Josephson array at offset charge 1/2 on the diamond lattice: moment bootstrap

On the infinite diamond lattice, each site has a phase θ and an integer charge n = −i∂/∂θ. A site has 4 neighbours. With ν = n − 1/2 and θ_ij = θ_i − θ_j,
H = ½ Σ ν_i² − 0.05 Σ_⟨ij⟩ cos θ_ij.
Bound the ground-state energy per site, e.

Bounds and proved ranges are rounded outwards (lower ends down, upper ends up). Gaps come from the rounded bounds.

A first lower bound is an uncertainty relation. Let C + iS = 0.05 Σ_j exp i(θ − θ_j) around a site, so that C² + S² ≤ 0.04. For A = ν − i(0.9)S, A†A ≥ 0 reads ν² ≥ 0.9C − 0.81S². A site's energy is at least ½ν² − ½C ≥ 0.405C² − 0.05C − 0.0162, so e ≥ −0.018. Using instead ν² ≥ 1/4 and C ≤ 0.2 gives 0.025.

Trial states give the upper bounds 0.0974 from a mean-field product with ⟨n⟩ = 0.50 and |⟨exp iθ⟩| = 0.55; 0.0965 from a product of clusters of 4 sites.

The bootstrap works with the moments of a large periodic lattice's ground state, which stays a ground state when averaged over the space group, complex conjugation, the global phase and (θ, ν) → (−θ, −ν). Let 1 be a neighbour of site 0, with a prime for another such neighbour, and average over the choices. Products are Weyl-ordered. Then
e = ½⟨ν²⟩ − 0.1⟨cos(θ₀ − θ₁)⟩.
Minimizing this under constraints that the ground state obeys gives a lower bound. For any operators O, the matrix ⟨O†O′⟩ is positive (positivity), and ⟨[H, O]⟩ = 0 (stationarity). As no O can lower the energy, the matrix G(O, O′) = ½⟨O†[H, O′] + O′†[H, O]⟩ is positive too (stability). For example,
⟨[H, ν₀ exp i(θ₀ − θ₁)]⟩ = −0.025 − 0.075⟨cos(θ₁ − θ₁′)⟩ − ⟨ν₀ν₁ cos(θ₀ − θ₁)⟩ + ⟨ν₀² cos(θ₀ − θ₁)⟩ + 0.025⟨cos(2θ₀ − 2θ₁)⟩ + 0.075⟨cos(2θ₀ − θ₁ − θ₁′)⟩ = 0
G(ν, ν) = 0.1⟨cos(θ₀ − θ₁)⟩
G(exp(iθ), exp(iθ)) = 1/2
G(ν exp(iθ), ν exp(iθ)) = 1/8 + (3/2)⟨ν²⟩ + 0.1⟨cos(θ₀ − θ₁)⟩
G(exp(iθ), ν exp(iθ)) = 1/4 + ⟨ν²⟩

The first rung is positivity for the operators 1, ν₀, and ν_j and exp ±iθ_0j for the 4 neighbours j of site 0. Later rungs add stationarity and stability, which grow with the moments in use, and these groups of operators (not counting any that the first rung has):
phases (17 operators): exp iθ within two steps
far (36 operators): ν and exp iθ_ij on bonds with an end within one step
two-step (36 operators): exp iθ_ik for two-step paths ijk that contain site 0
doubles (44 operators): exp 2iθ_ij on bonds at site 0, and exp ±i(θ_ji + θ_jk) for paths ijk that contain site 0
kicks (26 operators): exp iθ_i times 1, ν_i, ν_j or exp iθ_ij on the same bonds
currents (16 operators): ν_i exp ±iθ_ij there
integers: ⟨O†N(N − 1)O′⟩ is positive for phase factors O, as N = n₀ or n₀ + n_j is a whole number
Each dual certificate is checked in interval arithmetic. Its residual is controlled by a priori bounds from ⟨ν²⟩ ≤ 0.46, which holds because e is at most the energy of n = 0.

Each row keeps the earlier constraints. Where there was a choice, the first column shows the gap that each candidate would leave, and the best was taken. Gaps to 0.0965 are relative to the best trial state's gain over the state n = 0, which is 1/8 − 0.0965 = 0.0285.
gap if added | added | moments | largest matrix | e ≥ | gap | seconds (other candidates excluded)
– | first rung | 7 | 14 | −0.0119 | 380% | 0.02
phases 380%, far 376%, two-step 361%, doubles 362%, kicks 351%, currents 351%, integers 118%, stationarity 380%, stability 380% | integers | 25 | 14 | 0.0629 | 118% | 0.02
phases 118%, far 110%, two-step 102%, doubles 92%, kicks 48%, currents 53%, stationarity 118%, stability 118% | kicks | 31 | 26 | 0.0829 | 48% | 0.04
phases 37%, far 48%, two-step 47%, doubles 48%, currents 42%, stationarity 46%, stability 47% | phases | 40 | 38 | 0.0859 | 37% | 0.05
far 37%, two-step 37%, doubles 37%, currents 31%, stationarity 36%, stability 37% | currents | 41 | 38 | 0.0877 | 31% | 0.05
far 31%, two-step 31%, doubles 31%, stationarity 31%, stability 31% | two-step | 84 | 66 | 0.0878 | 31% | 0.1
far 30%, doubles 30%, stationarity 31%, stability 31% | far | 116 | 102 | 0.0880 | 30% | 0.2
doubles 29%, stationarity 29%, stability 29% | stationarity | 116 | 102 | 0.0883 | 29% | 0.2
doubles 28%, stability 28% | doubles | 183 | 146 | 0.0886 | 28% | 0.6
– | stability | 254 | 146 | 0.0888 | 27% | 1
The last rung has 24 stationarity equations. Its gap is 348% without integers, 31% without currents, 30% without far, 28% without doubles, 28% without two-step, 28% without stability and still 27% without any one of stationarity, kicks or phases.

Some optimal moments of the first and last rungs follow. They are uncertified, and quantities at an optimum use their unrounded values. Extremizing a moment on the last rung, with the energy held below the best trial state's, proves a range for it. A dash marks a first-rung moment that isn't in e.
moment | first rung | last rung | proved range
⟨ν²⟩ | 0.021 | 0.255 | 0.250 to 0.275
⟨cos(θ₀ − θ₁)⟩ | 0.23 | 0.38 | 0.29 to 0.42
⟨ν₀ν₁⟩ | – | −0.04 | −0.15 to 0.08
⟨cos(2θ₀ − 2θ₁)⟩ | – | −0.010 | −0.040 to 0.058
At the last optimum, G(exp(iθ), ν exp(iθ))² ≤ G(exp(iθ), exp(iθ)) G(ν exp(iθ), ν exp(iθ)) reads 0.505² ≤ 0.500 × 0.545. In all, 0.0888 ≤ e ≤ 0.0965.

With integers, kicks, phases, currents and two-step added, at other Josephson couplings:
factor | e ≥ | trial state's e | ⟨ν²⟩
1/4 | 0.1161 | 0.1184 | 0.2499 to 0.2571
1/2 | 0.1070 | 0.1115 | 0.249 to 0.267
2 | 0.045 | 0.063 | 0.24 to 0.36
4 | −0.055 | −0.021 | 0.25 to 0.49